A Landau-level droplet of 20 bosons at L = 17 with contact repulsion: bounds from pair numbers

20 bosons in the plane are restricted to one Landau level, with orbitals of angular momentum 0, 1, 2, … and total angular momentum L = 17, which leaves 297 states. A pair of relative angular momentum m (even) has the energy V_m = 1 at m = 0 and 0 beyond. Bound the least interaction energy E.

After allowing for any numerical error, bounds are rounded outwards (lower ones down, upper ones up).

The energy is Σ V_m n_m, where n_m ≥ 0 is the mean number of pairs with that m, so conditions on the n_m bound it from below. The m of the 190 pairs sum to 20/2 times the part of L that isn't in the centre of mass, so Σ m n_m ≤ 20·17/2 = 170, a mean m ≤ 17/19. The optimum, on the convex hull of V_m, is n₀ = 105 and n₂ = 85, with V₀ = 1 and V₂ = 0, so E ≥ 105·1 + 85·0 → 105.00.

The guiding-centre structure factor at wave number √x is a mean square. Averaged over directions, that says S(x) = 10 exp(x/2) + Σ n_m L_m(x) ≥ 0, with Laguerre's L_m. That optimum satisfies this at all 19 points tried, so nothing is gained.

From above, the best single configuration, in the orbitals 0¹⁴ 2¹ 3⁵ (exponents are occupations), has n₀, n₂, …, n₁₄ ≈ 121.75, 62.63, 2.50, 3.13, 0, 0, 0, 0 and, from all its unrounded n_m, E ≤ 121.75. Diagonalization gives 105.00, 85.00, 0, 0, 0, 0, 0, 0 and E ≤ 105.01. So the pair bound is already sharp, to within 10⁻⁶ before rounding.

For L = 14 to 19, the best of these methods, rerun at each L, put E in [120.00, 120.01], [115.00, 115.01], [110.00, 110.01], [105.00, 105.01], [100.00, 100.01], [95.00, 95.01]. So it falls strictly on reaching L = 15, 16, 17, 18 and 19, where the lowest state can't be a centre-of-mass excitation.